Temple's bound for Li₂H₄⁹⁺ as a piece of the face-centred cubic lattice

Nuclei 1–6, of charges 1, 1, 1, 3, 3, 1, are fixed at (0,1,1), (0,2,0), (1,0,1), (1,1,0), (1,1,2) and (2,2,2), in units of 0.8/√2. An electron in ℝ³, at distances r₁, …, r₆ from them, has H = −½Δ − 1/r₁ − 1/r₂ − 1/r₃ − 3/r₄ − 3/r₅ − 1/r₆ in atomic units. We enclose its ground energy E from a trial function's mean ⟨H⟩ and variance σ².

Bounds are rounded outwards (lower ones down, upper ones up), and gaps come from the printed numbers. Each basis's ⟨H⟩ and Eckart's numerator are rounded up, and ρ and Eckart's denominator down.

The point group is C₁, and no two sites are equivalent. The distances, which the sums use unrounded, are
site | to 1 | to 2 | to 3 | to 4 | to 5 | to 6 | others' charge/distance, summed | ⟨H⟩ in its 1s orbital
1 | 0 | 0.8 | 0.8 | 0.8 | 0.8 | 1.39 | 10.7 | −7.48
2 | 0.8 | 0 | 1.39 | 0.8 | 1.39 | 1.6 | 8.51 | −6.70
3 | 0.8 | 1.39 | 0 | 0.8 | 0.8 | 1.39 | 10.2 | −7.30
4 | 0.8 | 0.8 | 0.8 | 0 | 1.13 | 1.39 | 7.12 | −11.5
5 | 0.8 | 1.39 | 0.8 | 1.13 | 0 | 0.8 | 7.12 | −11.5
6 | 1.39 | 1.6 | 1.39 | 1.39 | 0.8 | 0 | 7.98 | −6.52

If ρ is at most the next level, then ⟨(H−E)(H−ρ)⟩ ≥ 0, so E ≥ ⟨H⟩ − σ²/(ρ − ⟨H⟩) once ⟨H⟩ < ρ. Birman–Schwinger with N Sturmian shells on each of the 6 sites and a bounded tail certifies these floors under the first three levels:
N | lowest | second | third | time
2 | −14.9 | −14.3 | −9.83 | 80 ms
4 | −12.9 | −11.2 | −7.83 | 0.2 s
6 | −12.7 | −10.9 | −7.72 | 0.6 s
8 | −12.63 | −10.72 | −7.694 | 4.1 s
So take ρ = −10.8.

As a first trial function u, add up
e^(−r₁²) + 3e^(−8r₁²);
−e^(−r₂²) + e^(−8r₂²);
3e^(−8r₃²);
3e^(−r₄²) + 10e^(−8r₄²);
2e^(−r₅²) + 10e^(−8r₅²);
e^(−8r₆²).
With T = −½Δ and V = T − H, normalized u has ⟨T⟩ = 3.41, ⟨V⟩ = 15.29, ‖Tu‖² = 46.5, 2⟨Tu,Vu⟩ = 168.4 and ⟨V²⟩ = 290.1. So ⟨H⟩ is in [−11.89, −11.88] and σ² = ‖Hu‖² − ⟨H⟩² ≈ 46.5 − 168.4 + 290.1 − 141.3, from unrounded integrals, is at most 27.0, which gives E ≥ −11.89 − 27.0/1.08 ≥ −36.9.

Now give each site Gaussians with exponents 0.2×2.5ʲ, j = 0–31 for s, 1–10 for p, 1–6 for d and 2–4 for f; the interval integrals take 34 s. Temple uses the Ritz vector, and Lehmann's bound is Temple's maximized over the basis, which grows in j or in angular momentum, whichever gives the smaller σ². The split is the percentage of σ² within 0.04 of a site, from 0.04 to 0.4, and beyond 0.4 (uncertified).
basis | size | ⟨H⟩ | σ² ≤ | split | Temple | Lehmann | its gap/(−E)
s, j≤3 | 24 | −12.03 | 21.1 | 35/52/13 | −29.2 | −27.0 | 119%
s, j≤6 | 42 | −12.38 | 15.6 | 76/16/8 | −22.3 | −20.3 | 63%
s, j≤10 | 66 | −12.40 | 4.75 | 58/17/25 | −15.4 | −15.1 | 21%
s, j≤15 | 96 | −12.40 | 2.30 | 14/34/52 | −13.9 | −13.7 | 10%
sp, j≤15 | 276 | −12.575 | 0.401 | 67/10/23 | −12.81 | −12.80 | 1.8%
sp, j≤20 | 306 | −12.5751 | 0.161 | 19/25/56 | −12.666 | −12.658 | 0.66%
spd, j≤20 | 486 | −12.5809 | 0.0331 | 83/5/12 | −12.600 | −12.599 | 0.14%
spd, j≤25 | 516 | −12.58090 | 0.00835 | 34/20/46 | −12.5856 | −12.5852 | 0.034%
spdf, j≤25 | 642 | −12.58101 | 0.00323 | 87/5/8 | −12.5829 | −12.5828 | 0.014%
spdf, j≤31 | 678 | −12.581016 | 0.000615 | 33/24/43 | −12.58137 | −12.58133 | 0.0025%
In the last row Temple's bound is 0.000615/1.78 ≈ 0.00035 under ⟨H⟩, and beats the Sturmian floor −12.63.

Raising the top exponent from 1.8×10⁹ to 4.3×10¹¹ divides σ² by 5.3 and lifts Temple's bound by 0.0015, while the unrounded ⟨H⟩ moves by less than 10⁻⁹. A missing cusp costs variance in proportion to (charge × ψ)² at the site. The best ψ has |ψ| = 0.66 at {1}, |ψ| = 0.26 at {2}, |ψ| = 0.58 at {3}, |ψ| = 1.9 at {4}, |ψ| = 1.9 at {5} and |ψ| = 0.20 at {6}, which, counting every site, predicts shares of 1%, <1%, 1%, 49%, 49% and <1%; within 0.04 of the sites, the row spdf, j≤25 has 1%, <1%, 1%, 50%, 48% and <1%.

Leaving out some of the 678 functions moves the two unrounded bounds as follows:
left out | ⟨H⟩ rises by | Lehmann falls by
j>10 | 5.1×10⁻⁵ | 1.3
exponents up to 0.5 | 2.4×10⁻⁶ | 3.0×10⁻⁵
p | 0.0042 | 0.10
d | 0.0028 | 0.034
f | 0.00012 | 0.0024
those on {1} | 0.0032 | 0.15
those on {2} | 0.00062 | 0.022
those on {3} | 0.0024 | 0.12
those on {4} | 0.14 | 0.15
those on {5} | 0.13 | 0.14
those on {6} | 0.00043 | 0.014

The second level's floor from N = 2, −14.3, is under E itself and can't serve as ρ. With ρ = −11.2 from N = 4, Temple's last gap would be 0.00045 in place of 0.00035. Lehmann's method with two levels under ρ = −7.7 gives E ≥ −12.58113. Its floor for the second level, with the second Ritz value, puts that level in [−10.63901, −10.63882], which is [1.94200, 1.94231] above E. By Eckart's inequality, at most (⟨H⟩ − E)/(ρ − E) ≤ 0.00012/1.78 ≤ 6.8×10⁻⁵ of the last Ritz vector's squared norm lies outside the true state. Altogether −12.58113 ≤ E ≤ −12.581016.